TM gap above band 1 of a hexagonal photonic crystal of round rods, with plane group p6mm

Light in the plane of an infinite crystal obeys −∇²E = (2πν)² εE, for the field perpendicular to the plane, where ν is 1 over the vacuum wavelength. The cell is spanned by two unit vectors 120° apart. With centres in fractional coordinates, ε = 4 in a disc of radius 0.19 centred at (0, 0); and ε = 1 elsewhere. Bound max ν₁(k) and min ν₂(k) over the Brillouin zone.

Bounds, including that on |k|, are rounded outwards (lower ones down, upper ones up). So are the percentages that bound gap/midgap, which come from the printed bounds on ν.

Wave vectors are listed in the reciprocal basis, so exp(2πi G·r) is periodic for integers G = (h, j), and |G|² = (4/3)[h² + hj + j²]. The discs fill f = π×0.19²/(√3/2) ≈ 0.1310 of the cell. So ε has mean 1.393 and Fourier coefficients 3 × f F S, where F = 2J₁(x)/x at x = 2π|G| × radius, and S is the mean of exp(−2πi G·r) over the centres. These are the first few, with each entry calculated from unrounded values:

G | G² | x | F | S | coefficient
(1, 0) | 4/3 | 1.38 | 0.781 | 1 | 0.307
(1, 1) | 4 | 2.39 | 0.438 | 1 | 0.172
(2, 0) | 16/3 | 2.76 | 0.307 | 1 | 0.121
(2, 1) | 28/3 | 3.65 | 0.042 | 1 | 0.016
(3, 0) | 12 | 4.14 | −0.056 | 1 | −0.022
(2, 2) | 16 | 4.78 | −0.123 | 1 | −0.048
(3, 1) | 52/3 | 4.97 | −0.130 | 1 | −0.051

Write [g] for a function's matrix in the kept plane waves. Ritz's method, with [ε], gives upper bounds. By Cauchy–Schwarz, multiplication by a positive g is at least the operator that is [1/g]⁻¹ on those waves and 0 on the rest. Apply that to g = c − ε, with a constant c > 4. The omitted waves then decouple and see ε = c. So replacing [ε] by c − [1/g]⁻¹ gives lower bounds, so long as each omitted wave has |k + G|² ≥ cν².

For example, at k = (1/2, 0) keep the two waves with |k + G|² = 1/3, the next having 1. The better standing wave puts 0.1310 + 0.1022 of its square in the discs, so its Ritz value is ν² ≈ (1/3)/(0.2332×4 + 0.7668×1), and ν₁ ≤ 0.443. For ν = 0.39, c ≈ 6.575, and the replacement's larger eigenvalue is c − 1/(0.2332×0.38835 + 0.7668×0.17937) ≈ 2.191, at most |k|²/ν² ≈ 2.192. So ν₁ ≥ 0.39 there.

Symmetry and time reversal leave 1/12 of the zone, a triangle with corners Γ = (0, 0), M = (1/2, 0) and K = (1/3, 1/3). There |k| ≤ 0.667, so c = (least omitted |G| − 0.667)²/0.83², rounded down, serves up to ν = 0.83. Where a coarse search puts the edges:

waves | next G² | c | ν₁ at K | ν₂ at M | time
13 | 16/3 | 3.91 | ≤ 0.456, no lower bound | ≤ 0.552, no lower bound | 4 ms
43 | 52/3 | 17.7 | [0.4497, 0.4524] | [0.5481, 0.5497] | 9 ms
121 | 48 | 56.9 | [0.45177, 0.45220] | [0.54925, 0.54949] | 45 ms
349 | 388/3 | 166 | [0.452085, 0.452167] | [0.549413, 0.549459] | 0.4 s

With 349 waves, the symmetry points and corners have:

k | vacuum ν² | ν₁ | ν₂
Γ | 0, 4/3 (×6) | [0.000, 0.001] | [0.777, 0.778]
M | 1/3 (×2) | [0.420, 0.422] | [0.549, 0.550]
K | 4/9 (×3) | [0.452, 0.453] | [0.631, 0.632]

The quadratic form is convex in k. So on a triangle, the top Ritz value in the centre's lowest state is greatest at a corner, and bounds ν₁ from above. Five triangles give ν₁ ≤ 0.4838:

corners | its ν there
Γ, M, (1/6, 1/6) | 0.0462, 0.4777, 0.2780
(1/6, 1/6), (1/3, 1/12), (1/4, 1/4) | 0.2817, 0.3599, 0.4039
(1/4, 1/4), (1/3, 1/12), (1/3, 5/24) | 0.3996, 0.3625, 0.4282
(1/4, 1/4), (1/3, 5/24), K | 0.4102, 0.4254, 0.4752
(1/3, 1/12), M, K | 0.3850, 0.4315, 0.4838

For ν₂, take the lower-bound form, replace it by its tangent in k at the centre, and add a large penalty, of rank one, on its own lowest state there. The least eigenvalue is then at most ν₂², and concave in k, so it's least at a corner. Five triangles give ν₂ ≥ 0.5037:

corners | its ν there
Γ, (1/4, 0), (1/6, 1/6) | 0.7619, 0.6806, 0.6630
(1/6, 1/6), (1/3, 1/12), K | 0.6550, 0.6015, 0.5572
(1/4, 0), (1/3, 1/12), (1/6, 1/6) | 0.6817, 0.6022, 0.6693
(1/4, 0), M, (1/3, 1/12) | 0.6705, 0.5037, 0.6076
(1/3, 1/12), M, K | 0.5850, 0.5253, 0.5811

Now bisect the worst cell repeatedly, each half keeping its parent's bound if that is better.

triangles | max ν₁ ≤ | min ν₂ ≥ | gap/midgap ≥ | time
1 + 1 | 0.5349 | 0.4768 | not proved | 0.1 s
5 + 5 | 0.4838 | 0.5037 | 4.0% | 0.7 s
20 + 20 | 0.4529 | 0.5489 | 19.1% | 3.0 s
80 + 80 | 0.4522 | 0.5494 | 19.4% | 12 s

So 0.4522 < ν < 0.5494 has no TM mode. Conversely ν₁ ≥ 0.452085 at K and ν₂ ≤ 0.549459 at M, which encloses both edges and limits the ratio to 19.5%. Before rounding, the cutoff's uncertainty in those two levels makes up nearly all of the enclosures' combined width. Those two Ritz states hold 76% and 15% of their electric energy where ε = 4.

TE modes fill this gap: band 1 runs from 0 at Γ to above 0.596 at K.

With 151 waves and other sizes:

radius | max ν₁ | min ν₂
0.16 | [0.483, 0.485] | [0.562, 0.564]
0.18 | [0.461, 0.463] | [0.554, 0.555]
0.2 | [0.442, 0.443] | [0.543, 0.544]
0.22 | [0.425, 0.426] | [0.529, 0.531]

Raising ε anywhere lowers every frequency, so 0.485 < ν < 0.529 stays free of TM modes even if each radius errs independently by up to 0.03.